Grand potential of free fermions on the prismatic pentagonal lattice at T = 1/2

The infinite prismatic pentagonal lattice has sites A, B and C in each cell (r₁,r₂). The bonds are A–B, A–B(−1,0), A–C(0,−1), B–C, C–C(1,0) and their translates, where a bare letter means cell 0. Spinless fermions hop with the one-particle matrix h, whose elements are −1 on every bond, with site energies 2 on A, B and 0 on C measured from the chemical potential. With Boltzmann's constant 1, bound W = 2/3 − T ln 2 − Ω, where Ω is the grand potential per site.

Bounds are rounded outwards (lower ones down, upper ones up), and the gaps between them come from the printed numbers.

Over h's eigenvalues ε, Ω = ⟨ε⟩/2 − T⟨ln 2cosh(ε/2T)⟩. So W is the mean of g(x) = (1/2) ln cosh(√x) over the spectrum of x = h². As a sum of T ln(1 + x/ν²) over Matsubara frequencies ν, g has derivatives of alternating sign. The largest absolute row sum of h is 5, so x ≤ 25.

Summing the squares in a row of hᵏ gives the diagonal of h²ᵏ.
At A and B, h²: 2² + 3×1² = 7; h⁴: 7² + 2×4² + 2² + 7×1² = 92; h⁶: 24² + 2×17² + 10² + 2×5² + 4² + 2×3² + 14×1² = 1352; h⁸: 92² + 2×66² + 30² + 2×27² + 20² + 2×16² + 2×7² + 2×6² + 4×5² + 7×2² + 16×1² = 20760.
At C, h²: 4×1² = 4; h⁴: 4² + 2×2² + 10×1² = 34; h⁶: 2×10² + 2×7² + 4² + 4×3² + 18×1² = 368; h⁸: 34² + 2×30² + 4×16² + 2×10² + 4×7² + 2×6² + 12×2² + 18×1² = 4514.

For k = 0, 1, …, the moments mₖ = ⟨xᵏ⟩ begin 1, 6, 218/3, 1024, 46034/3, 237996, 11337824/3, 61101060. The means of (25 − x)xᵏ begin 19, 232/3, 2378/3, 30766/3, 436862/3, 6511876/3.

A Gauss, Radau or Lobatto rule replaces the spectrum by a few weighted nodes with the same moments up to order K, fixing none, one or both ends of x's range as nodes. The others are the roots of a polynomial that is orthogonal under the weight which vanishes at those ends. The rule integrates a Hermite interpolant of g, whose remainder has one sign, so rules with a node at 0 give lower bounds and the others upper bounds.
K = 1: Lobatto gives (19/25) g(0) + (6/25) g(25), so W ≥ 0.516.
   Gauss gives g(6), so W ≤ 0.882.
K = 2: Radau gives (55/109) g(0) + (54/109) g(109/9), so W ≥ 0.690.
   Radau gives 0.9078 g(232/57) + (110/1193) g(25) ≈ 0.609 + 0.199, so W ≤ 0.808.
K = 3: Lobatto gives 0.4582 g(0) + 0.5115 g(41/4) + (134/4425) g(25) ≈ 0 + 0.642 + 0.065, so W ≥ 0.707.
   Gauss, from the roots of 165x² − 2646x + 3886, gives 0.65810 g(1.6354) + 0.3419 g(14.40) ≈ 0.2173 + 0.5303, so W ≤ 0.748.
K = 4: Radau, from the roots of 1943x² − 39729x + 149557, gives 0.3502 g(0) + 0.3862 g(4.975) + 0.2636 g(15.47) ≈ 0 + 0.299 + 0.427, so W ≥ 0.726.
   Radau, from the roots of 40861x² − 600983x + 741414, gives 0.6220 g(1.359) + 0.3687 g(13.35) + 0.009307 g(25) ≈ 0.176 + 0.546 + 0.020, so W ≤ 0.742.
K = 5: Lobatto, from the roots of 123569x² − 2349203x + 7692590, gives 0.3247 g(0) + 0.38015 g(4.204) + 0.29217 g(14.807) + 0.0030259 g(25) ≈ 0 + 0.2611 + 0.4609 + 0.0065, so W ≥ 0.7285.
   Gauss, from the roots of 157123x³ − 3969924x² + 24236699x − 17833002, gives 0.5259 g(0.8502) + 0.266913 g(8.26566) + 0.207219 g(16.1505) ≈ 0.09880 + 0.29161 + 0.34460, so W ≤ 0.7351.

Gaps are relative to the last row's midpoint, W ≈ 0.732, and some odd K are skipped.
K | W ≥ | W ≤ | gap/W
6 | 0.7310 | 0.7340 | 0.41%
7 | 0.7313 | 0.7326 | 0.18%
8 | 0.73192 | 0.73241 | 0.067%
10 | 0.73210 | 0.73221 | 0.015%
12 | 0.732137 | 0.732158 | 0.0029%
14 | 0.7321446 | 0.7321489 | 0.00059%
16 | 0.73214594 | 0.73214683 | 0.00012%
17 | 0.73214606 | 0.73214649 | 5.9×10⁻⁵%
These rules and 20 exact moments took 0.2 s. The high-temperature series begins 3/2 − 109/36 + 512/45 − 391289/7560 ≈ −41.91, with growing terms. Over a range of T, K = 8 gives:
T | W ≥ | W ≤
2 | 0.336388 | 0.336389
1 | 0.543676 | 0.543680
1/2 | 0.73192 | 0.73241
1/4 | 0.8554 | 0.8621
1/8 | 0.922 | 0.942

The derivatives of ½√x tanh(√x/2T) and of √x alternate too. At K = 17, the first gives the energy −0.2944469 ≤ ⟨H − μN⟩ ≤ −0.2944416 per site, hence for the entropy s = (⟨H − μN⟩ − Ω)/T, 0.235212 ≤ s ≤ 0.235224. The second gives −0.353 ≤ Ω ≤ −0.341 at T = 0.